Bounds on the spin states of a ligand-bridged pair of ions of spin 1 and 3/2, with a hole

The cluster has six orbitals and six electrons, with model parameters in eV:
- ion A: orbitals d₁ and d₂ at ε = 0; U = 3, J = 0.5
- ligand L: orbital p at ε = −3; U = 3
- ion B: orbitals d₁, d₂ and d₃ at ε = −2; U = 3, J = 0.5
Each atom has Σ εᵢnᵢ + U Σ nᵢ↑nᵢ↓, plus Kanamori's (U − 5J/2)nᵢnⱼ − 2J Sᵢ·Sⱼ + J(c†ᵢ↑c†ᵢ↓cⱼ↓cⱼ↑ + h.c.) for each pair of its orbitals. The hopping −t Σσ (c†ᵢσ cⱼσ + h.c.) has t = 1.2 for A(d₁)–L(p) and B(d₁)–L(p).

E(S) is this finite model's lowest energy with total spin S, measured from −4.5 eV, the rounded minimum without hopping. Which spin is lowest, and how much of the Hilbert space does a proof need?

Bounds are rounded outwards (lower ones down, upper ones up, after a tiny safety margin that can shift even round values). Differences and percentages come from the printed numbers.

Write n(s) for an atom with n electrons and spin s. The atomic multiplets used below are
- A: 1(1/2) at 0; 2(1) at 1.5; 2(0) at 2.5; 3(1/2) at 6.5
- L: 0(0) at 0; 1(1/2) at −3; 2(0) at −3
- B: 2(1) at −2.5; 2(0) at −1.5; 3(3/2) at −1.5; 3(1/2) at 0; 4(1) at 3.5; 4(0) at 4.5

Sort the states of spin S into classes by the multiplet on each atom. If a state's parts have lengths xₖ, then ⟨H⟩ ≥ Σ fₖxₖ² − 2Σ τₖₗxₖxₗ, where fₖ is class k's atomic energy and τₖₗ, for l < k, is the norm of the hopping between two classes. So this comparison matrix's lowest eigenvalue bounds E(S) from below. H also conserves the parity of the electron count in each of {A(d₁), L(p), B(d₁)}, A(d₂), B(d₂) and B(d₃), so each parity sector can have its own matrix, and E(S) is at least the least of their bounds. Numerically a lowest state lies in (odd, odd, odd, odd) for S = 1 and 2. There the matrix has 18 classes for S = 1 and nine classes for S = 2.

class | A L B | f | τ to earlier rows, S = 1 | τ to earlier rows, S = 2 | x² at the bound, S = 2 | true weight
1 | 1(1/2) 2(0) 3(3/2) | 0 | – | – | 0.407 | 0.449
2 | 2(1) 2(0) 2(1) | 0.5 | – | – | 0.199 | 0.176
3 | 1(1/2) 2(0) 3(1/2) | 1.5 | – | no such state | – | –
4 | 2(0) 2(0) 2(1) | 1.5 | – | no such state | – | –
5 | 2(1) 1(1/2) 3(3/2) | 1.5 | 1.47 to 1, 1.39 to 2 | 1.47 to 1, 1.39 to 2 | 0.317 | 0.297
6 | 2(1) 2(0) 2(0) | 1.5 | – | no such state | – | –
7 | 2(0) 1(1/2) 3(3/2) | 2.5 | 0.849 to 1, 1.39 to 4 | 0.849 to 1 | 0.022 | 0.025
8 | 2(1) 1(1/2) 3(1/2) | 3 | 0.980 to 2, 1.47 to 3, 1.70 to 6 | 0.980 to 2 | 0.012 | 0.012
9 | 2(0) 1(1/2) 3(1/2) | 4 | 0.849 to 3, 0.980 to 4 | no such state | – | –
10 | 1(1/2) 1(1/2) 4(1) | 5 | 1.20 to 1, 1.20 to 3 | 1.20 to 1 | 0.017 | 0.019
11 | 3(1/2) 1(1/2) 2(1) | 5.5 | 1.20 to 2, 1.20 to 4 | 1.20 to 2 | 0.008 | 0.007
12 | 1(1/2) 1(1/2) 4(0) | 6 | 1.20 to 3 | no such state | – | –
13 | 3(1/2) 1(1/2) 2(0) | 6.5 | 1.20 to 6 | no such state | – | –
14 | 2(1) 0(0) 4(1) | 9.5 | 1.39 to 5, 0.980 to 8, 1.20 to 10 | 1.39 to 5, 0.980 to 8, 1.20 to 10 | 0.009 | 0.007
15 | 3(1/2) 0(0) 3(3/2) | 9.5 | 1.47 to 5, 0.849 to 7, 1.20 to 11 | 1.47 to 5, 0.849 to 7, 1.20 to 11 | 0.009 | 0.008
16 | 2(0) 0(0) 4(1) | 10.5 | 1.39 to 7, 0.980 to 9, 1.20 to 10 | no such state | – | –
17 | 2(1) 0(0) 4(0) | 10.5 | 1.70 to 8, 1.20 to 12 | no such state | – | –
18 | 3(1/2) 0(0) 3(1/2) | 11 | 1.47 to 8, 0.849 to 9, 1.20 to 11, 1.20 to 13 | no such state | – | –

With their entries unrounded, the matrices' lowest eigenvalues are at least −1.901 and −1.737. Next, keep all states below a cut in f. Alone they give an upper bound. Keeping their coupling to the rest, whose own block is replaced by floors from its comparison matrix, gives a lower bound. For S = 2 the cuts keep 5, 9, 30 and 35 of 35 states. The last row is a verified diagonalization, and the others took 0.4 s in all.

method | E(1) | E(2)
classes by charge alone | ≥ −2.180 | ≥ −1.989
classes by multiplet | ≥ −2.161 | ≥ −1.847
classes by multiplet and parity | ≥ −1.901 | ≥ −1.737
cut at 1 eV | [−1.901, 0.001] | [−1.737, 0.001]
cut at 3 eV | [−1.829, −1.160] | [−1.591, −1.243]
cut at 6 eV | [−1.483, −1.342] | [−1.590, −1.429]
cut at 10 eV | [−1.483, −1.462] | [−1.590, −1.589]
all states | [−1.4822, −1.4821] | [−1.5900, −1.5899]

For S = 2 the multiplet bound in the sector shown misses the last row's upper end by 0.1471 eV, or 9.3% of |E(2)|, which measures the gain from hopping. Making the true state's couplings between classes all negative changes nothing, so the slack comes from its parts not attaining the norms and floors. The ground state is a quintet, as the same diagonalization puts the spins not shown at or above −1.02 eV, and the triplet is 107.7 to 107.9 meV higher. Given its upper bound, the rows down to the cut at 6 eV already exclude the other spin shown. Comparing the bounds by multiplet and parity with each other would wrongly favour S = 1.

With every hopping scaled, the bound by multiplet and parity and a numerical eigenvector give these brackets.

factor | E(1) | E(2) | width/|E(2)|
0.25 | [−0.133, −0.122] | [−0.1317, −0.1256] | 4.9%
0.5 | [−0.545, −0.451] | [−0.528, −0.482] | 9.5%
1.5 | [−3.629, −2.764] | [−3.166, −2.921] | 8.4%
2 | [−5.550, −4.178] | [−4.702, −4.363] | 7.8%